4 + 10 unequal charges on the sphere S² with the Coulomb repulsion 1/r

14 classical particles lie on the unit sphere in ℝ³: 4 of kind A with charge q = 1 and 10 of kind B with charge q = 2. A pair at chord distance r has the energy qq′ times 1/r. Enclose the lowest total energy E₀.

Bounds are rounded outwards (lower ones down, upper ones up). Unless stated otherwise, gaps come from the printed bounds, and shares of the gap are rounded so that they add up.

With t = x·y = 1 − r²/2, two unit charges have f(t) = 1/(2 − 2t)^(1/2). The zonal polynomials of S² are P₁ = t, P₂ = (3t² − 1)/2, P₃ = (5t³ − 3t)/2, P₄ = (35t⁴ − 30t² + 3)/8, … By the addition theorem, Σ_ij z_i z_j P_k(t_ij) ≥ 0 for any weights z.

First take z = q. Then any h = Σ c_k P_k ≤ f with c₁, c₂, … ≥ 0 gives E₀ ≥ [576c₀ − 44h(1)]/2, as Σq = 24 and Σq² = 44. That is the Delsarte–Yudin problem for M = 144/11 ≈ 13.091 equal particles. If their low multipoles vanished, a particle's partners would have Σ t^j = M⟨t^j⟩ − 1, with the uniform average ⟨t^j⟩, that is −1, 3.3636, −1, 1.6182, −1, 0.8701, … The best h of degree m touches f at the nodes t of their Gauss or Radau rule, with weights w, and proves 22 Σ w f. The table uses the unrounded t and w.
m | t (w) | f(t) | lower bound
1 | −0.083 (12.09) | 0.6796 | 180.7
2 | −1 (2.95), 0.213 (9.14) | 0.5000, 0.7971 | 192.76
3 | −0.632 (5.73), 0.412 (6.36) | 0.5536, 0.9219 | 198.79
4 | −1 (1.17), −0.418 (5.65), 0.479 (5.27) | 0.5000, 0.5939, 0.9797 | 200.329
5 | −0.893 (1.98), −1/3 (5.1), 0.493 (5.01) | 0.5140, 0.6124, 0.9929 | 200.544

A single h touches f at the same t for all pairs, whatever their charges. Instead give pairs of the kinds a and b their own h_ab = c_ab + Σ G_k[a, b] P_k ≤ f. If the matrices G_k are positive semidefinite, each multipole term T_k = ½ Σ_ij q_i q_j G_k[a_i, a_j] P_k(t_ij) is nonnegative, and E is a constant plus Σ_pairs qq′(f − h_ab) + Σ T_k. A certificate of degree 4, checked in interval arithmetic, is
h_AA = 0.85162 + 0.6062 P₁ + 0.3845 P₂ + 0.2198 P₃ + 0.0898 P₄
h_AB = 0.84409 + 0.5656 P₁ + 0.331 P₂ + 0.1629 P₃ + 0.0534 P₄
h_BB = 0.83269 + 0.5278 P₁ + 0.285 P₂ + 0.1217 P₃ + 0.0318 P₄
The G_k pass an exact positivity test, with determinants 4.9×10⁻⁵, 2.2×10⁻⁵, 0.00021, 4.1×10⁻⁶. The constant is qq′c_ab for each pair, less ½q² Σ_k G_k[a, a] for each particle:
E₀ ≥ 6 × 0.85162 + 80 × 0.84409 + 180 × 0.83269 − 2 × 1.3003 − 20 × 0.9663 = 200.59452.

Semidefinite programs give the best certificates. The middle columns are the dual optimum's nearest shell with at least 0.05 partners, as t (partners), and are uncertified.
degree | A around A | A around B | B around B | lower bound | seconds
1 | −0.008 (3) | −0.052 (4) | −0.099 (9) | 180.8 | 0.04
2 | 0.321 (2.97) | 0.257 (2.86) | 0.189 (6.91) | 192.84 | 0.07
4 | 0.653 (1.86) | 0.551 (1.48) | 0.434 (4.22) | 200.610 | 0.1
5 | 0.714 (0.81) | 0.586 (1.5) | 0.438 (4) | 200.960 | 0.1
6 | 0.714 (0.81) | 0.586 (1.5) | 0.438 (4) | 200.960 | 0.2
10 | 0.709 (0.86) | 0.584 (1.49) | 0.447 (3.88) | 200.997 | 0.4
18 | 0.71 (0.95) | 0.584 (1.46) | 0.448 (3.89) | 200.997 | 0.6

The best of 800 numerical descents (point group C2) has its nearest pairs in these ranges (up to four in a row).
pairs | t (partners) | energy of all such pairs
A around A | 0.75 (1), 0.05 (0.5), −0.31 (1), −0.82 (0.5) | 5.3042
A around B | 0.63 to 0.53 (1.2), 0.4 (0.2), 0.14 (0.2), −0.01 to −0.06 (0.6) | 62.3074
B around B | 0.5 to 0.4 (3.6), 0.34 (0.4), −0.27 (0.8), −0.37 to −0.5 (2.6) | 133.5297
So 200.997 ≤ E₀ ≤ 201.142. Relative to the correlation energy (the 64.86 saved over random positions), the gap is 0.92% with a single h of degree 5, and with matrices 31% at degree 1, 13% at 2, 0.82% at 4, 0.28% at 5, 0.28% at 6, 0.22% at 10 and 0.22% at 18.

From unrounded values, the last gap comes from f − h on AB pairs (31%), f − h on AA pairs (17%), f − h on BB pairs (16%), T₅ (6%) and other terms, each no larger (30% in all). In the degree-18 certificate, the top eigenvectors of G₁, G₂, …, times the charges, weight a B 1.83, 1.66, 1.42, 1.12, 0.73 times as much as an A, against the charge ratio 2.